The hyperfine ground state of an organic radical with 13 nuclei

A spin 1/2, S₁, has H = Σ A S₁·I (model values, MHz) with 3 × ¹³C (I = 1/2, A = 40), 2 × ¹H (I = 1/2, A = 30), 3 × ¹H (I = 1/2, A = 20), 4 × ²H (I = 1, A = 15) and 1 × ¹⁹F (I = 1/2, A = −24). Bound the lowest energy E₀.

Bounds are rounded outwards (lower ones down, upper ones up), term by term in the sums for δ. Errors come from the printed bounds.

E₀ is at least the sum of the minima of H's parts, and for spins a ≤ b a dot product lies between −a(b+1) and ab. Nucleus by nucleus, E₀ ≥ −3×40×(1/2)×(1/2 + 1) − 2×30×(1/2)×(1/2 + 1) − 3×20×(1/2)×(1/2 + 1) − 4×15×(1/2)×(1 + 1) − 24×(1/2)×(1/2) = −246.

Call the groups' total spins S₂ to S₆. A star of bonds has no sign problem, so by Perron–Frobenius the ground state has each at its largest size, K = 3×1/2 = 3/2 for S₂, 2×1/2 = 1 for S₃, 3×1/2 = 3/2 for S₄, 4×1 = 4 for S₅ and 1/2 for S₆. Lieb–Mattis gives its total spin, S = |3/2 + 1 + 3/2 + 4 − 1/2 − 1/2| = 7. The collinear state gives E₀ ≤ −(1/2)×(40×3/2 + 30×1 + 20×3/2 + 15×4 + 24×1/2) = −96, and group by group E₀ ≥ −40×(1/2)×(3/2 + 1) − 30×(1/2)×(1 + 1) − 20×(1/2)×(3/2 + 1) − 15×(1/2)×(4 + 1) − 24×(1/2)×(1/2) = −148.5.

Slice the couplings into nested layers, each with one coupling to a sum of spins S(…):
  10 S₁·S₂ ≥ −10×(1/2)×(3/2 + 1) = −12.5
  10 S₁·S(2,3) ≥ −10×(1/2)×(5/2 + 1) = −17.5
  5 S₁·S(2,3,4) ≥ −5×(1/2)×(4 + 1) = −12.5
  15 S₁·S(2,3,4,5) ≥ −15×(1/2)×(8 + 1) = −67.5
  −24 S₁·S₆ ≥ −24×(1/2)×(1/2) = −6
So E₀ ≥ −116.

The negative couplings give at least −6, and the positive ones can be treated better. For spin 1/2 and A > 0 the ground state has every group up and the central spin down, mixed with single flip-flops. Its energy is −ΣAK/2 − δ, where the secular equation reads δ = Σ A²K/(2ΣAK + 2δ − A). Here 2ΣAK = 360 and A²K = 40²×3/2 = 2400, 30²×1 = 900, 20²×3/2 = 600, 15²×4 = 900. The right side falls with δ, so upper and lower bounds alternate, starting from half the largest A:
  δ ≤ 20 gives δ ≥ 2400/360 + 900/370 + 600/380 + 900/385 ≥ 6.66 + 2.43 + 1.57 + 2.33 = 12.99
  δ ≥ 12.99 gives δ ≤ 2400/345.98 + 900/355.98 + 600/365.98 + 900/370.98 ≤ 6.94 + 2.53 + 1.64 + 2.43 = 13.54
  δ ≤ 13.54 gives δ ≥ 2400/347.08 + 900/357.08 + 600/367.08 + 900/372.08 ≥ 6.914 + 2.52 + 1.634 + 2.418 = 13.486
  δ ≥ 13.486 gives δ ≤ 2400/346.972 + 900/356.972 + 600/366.972 + 900/371.972 ≤ 6.917 + 2.522 + 1.636 + 2.42 = 13.495
So E₀ ≥ −6 − (360/4 + 13.495) = −109.495.

From above, couple spins of sizes a and b to c (a ⊗ b → c), step by step. In a coupled state Sᵢ acts as gᵢS(X) (projection theorem), with g = 1 at first. Joining X to Y adds the energy G times the product S(X)·S(Y), where G = Σ A gᵢgⱼ over the bonds between them:
  Align S(1,6) to 1: g = 1/2, inner bonds −24×0.25 = −6.
  Align S(2,3,4,5) to 8: g = 1/8 for spin 1, 3/16 for spin 3/2 and 1/2 for spin 4.
  S(1,6) with S(2,3,4,5), 1 ⊗ 8 → 7: product (56 − 2 − 72)/2 = −9, G = 40×(3/16)×(1/2) + 30×(1/8)×(1/2) + 20×(3/16)×(1/2) + 15×(1/2)×(1/2) = 11.25, energy −101.25.
So E₀ ≤ −6 − 101.25 = −107.25, with S = 7.

Diagonalizing 19 states certifies −109.408 ≤ E₀ ≤ −109.407 MHz. Measured from the upper end, and relative to the 13.407 that it gains below the collinear state, the errors are 1019% for nuclei, 292% for groups, 49% for layers, 0.66% for δ and 16% for the coupled state. At total Sᶻ = 7, ⟨Sᶻ⟩ ≈ −0.426 for S₁, 1.442 for S₂, 0.975 for S₃, 1.479 for S₄, 3.964 for S₅ and −0.435 for S₆, which add up to it apart from rounding.